Consistent marginals for the spin-(1, ½) XX bond-alternating chain

Each cell n ∈ ℤ has spins aₙ and bₙ of lengths 1 and ½ (ħ = 1), and

H = Σₙ [aˣₙbˣₙ + aʸₙbʸₙ + 0.5 (bˣₙaˣₙ₊₁ + bʸₙaʸₙ₊₁)].

Bound the ground-state energy per cell, e, by requiring a cluster's density matrix to look translation invariant.

Gaps and percentages come from the printed, rounded numbers, unless stated otherwise.

On the consecutive sites a₁, b₁, a₂, b₂, a₃ (written a₁…a₃), sharing each term equally among its copies gives

K = (1/2) (aˣ₁bˣ₁ + aʸ₁bʸ₁ + aˣ₂bˣ₂ + aʸ₂bʸ₂) + (1/4) (bˣ₁aˣ₂ + bʸ₁aʸ₂ + bˣ₂aˣ₃ + bʸ₂aʸ₃),

whose translates add up to H. The lowest sectors of K begin at −0.9194 for total Sᶻ = 0 (26 states), −0.894 for ±1 (22) and −0.801 for ±2 (13). So e ≥ −0.9194 (bounds are verified and rounded outwards). Averaged over translations, the true state has the same reduced density matrix (marginal) on a₁b₁a₂ and a₂b₂a₃, and minimizing ⟨K⟩ under that condition raises the bound to −0.9091. To see what matters, each row below requires one more operator to have the same mean on all its copies in the cluster. Each was picked for its gain and simplicity, from up to 13 tried at that step.

operator | copies' means in the previous optimal density matrix | e ≥ | part of the full gain so far | lost if only this row is dropped (from unrounded values)
aᶻₙbᶻₙ(aᶻₙ₊₁)² | −0.078, −0.017 | −0.9137 | 55% | 1%
aˣₙaˣₙ₊₁ + aʸₙaʸₙ₊₁ | 0.98, 1.10 | −0.91151 | 77% | 20%
(aₙ·aₙ₊₁)² | 1.003, 1.011 | −0.9111 | 81% | 3%
aˣₙbˣₙ + aʸₙbʸₙ | −0.658, −0.647 | −0.9107 | 84% | 7%
(aᶻₙ)² | 0.427, 0.455, 0.423 | −0.9102 | 89% | 1%
aᶻₙbᶻₙ | −0.168, −0.171 | −0.9101 | 90% | 0.8%
(aᶻₙ)²bˣₙaˣₙ₊₁ + (aᶻₙ)²bʸₙaʸₙ₊₁ | −0.164, −0.161 | −0.9100 | 91% | 0.6%

The multipliers of these conditions add terms that cancel between translates. Rounded, they give the certificate

K′ = 0.29 (aˣ₁bˣ₁ + aʸ₁bʸ₁) + 0.71 (aˣ₂bˣ₂ + aʸ₂bʸ₂) + 0.25 (bˣ₁aˣ₂ + bʸ₁aʸ₂) + 0.25 (bˣ₂aˣ₃ + bʸ₂aʸ₃) − 0.07 aᶻ₁bᶻ₁(aᶻ₂)² + 0.07 aᶻ₂bᶻ₂(aᶻ₃)² − 0.05 (aˣ₁aˣ₂ + aʸ₁aʸ₂) + 0.05 (aˣ₂aˣ₃ + aʸ₂aʸ₃) − 0.16 (a₁·a₂)² + 0.16 (a₂·a₃)² − 0.02 (aᶻ₁)² + 0.03 (aᶻ₂)² − 0.01 (aᶻ₃)² + 0.07 aᶻ₁bᶻ₁ − 0.07 aᶻ₂bᶻ₂ − 0.03 [(aᶻ₁)²bˣ₁aˣ₂ + (aᶻ₁)²bʸ₁aʸ₂] + 0.03 [(aᶻ₂)²bˣ₂aˣ₃ + (aᶻ₂)²bʸ₂aʸ₃].

The lowest sectors of K′ begin at −0.91023 for total Sᶻ = 0, −0.909 for ±1 and −0.831 for ±2. So e ≥ −0.9103. The last row's −0.9100 uses the multipliers before rounding, and the full −0.9091 uses all the conditions, in separate certificates.

Matrix-product states of bond dimension χ give e ≤ −0.881 (χ = 2), −0.888 (χ = 4) and −0.890 (χ = 8 to 32). The best product state found has −0.750, so the correlation energy is about 0.140. The table's three lower bounds impose no condition, equal means for the terms of H, and equal marginals. The gap from the third to −0.890 is given relative to the correlation energy.

best cluster tried of each length | states | no condition | terms of H | marginals | gap | time
a₁b₁a₂ | 18 | −0.936 | −0.936 | −0.936 | 33% | 0.03 s
a₁…b₂ | 36 | −0.947 | −0.936 | −0.936 | 33% | 0.04 s
a₁…a₃ | 108 | −0.9194 | −0.916 | −0.9091 | 14% | 0.1 s
a₁…b₃ | 216 | −0.916 | −0.906 | −0.905 | 11% | 0.2 s
a₁…a₄ | 648 | −0.907 | −0.902 | −0.901 | 7.9% | 1 s

Hence −0.901 ≤ e ≤ −0.890. The lower bound comes from the marginals on a₁…a₄, by a separate certificate that is not printed. On a₁…a₄, operators outside H close 8% of the gap left at −0.902.

uncertified mean | optimum on 5 spins | on 7 | trial state
aˣₙbˣₙ + aʸₙbʸₙ | −0.653 | −0.655 | −0.652
bˣₙaˣₙ₊₁ + bʸₙaʸₙ₊₁ | −0.513 | −0.491 | −0.476
aᶻₙbᶻₙ(aᶻₙ₊₁)² | −0.062 | −0.070 | −0.074
aˣₙaˣₙ₊₁ + aʸₙaʸₙ₊₁ | 1.015 | 0.971 | 0.918
(aₙ·aₙ₊₁)² | 1.006 | 1.009 | 1.016
(aᶻₙ)² | 0.443 | 0.454 | 0.462
aᶻₙbᶻₙ | −0.170 | −0.175 | −0.176
(aᶻₙ)²bˣₙaˣₙ₊₁ + (aᶻₙ)²bʸₙaʸₙ₊₁ | −0.163 | −0.163 | −0.169

The optimum has entropy 0.82 bits on a₁…a₃ but 1.66 on a₁b₁a₂, a drop that no translation-invariant state can have. On a₁…a₄ the drop is 0.72 bits.

With coefficient g on O = bˣₙaˣₙ₊₁ + bʸₙaʸₙ₊₁, equal marginals within a₁…b₃ and freshly optimized trial states with χ ≤ 16 give:

g | e ≥ | e ≤ | product state | gap | ⟨O⟩ at the optimum | in the trial state
0.25 | −0.7897 | −0.7829 | −0.6250 | 4.3% | −0.403 | −0.375
0.5 | −0.905 | −0.890 | −0.750 | 11% | −0.501 | −0.476
0.75 | −1.037 | −1.017 | −0.875 | 14% | −0.558 | −0.538
1 | −1.182 | −1.157 | −1.000 | 16% | −0.594 | −0.579
1.5 | −1.490 | −1.460 | −1.250 | 14% | −0.634 | −0.626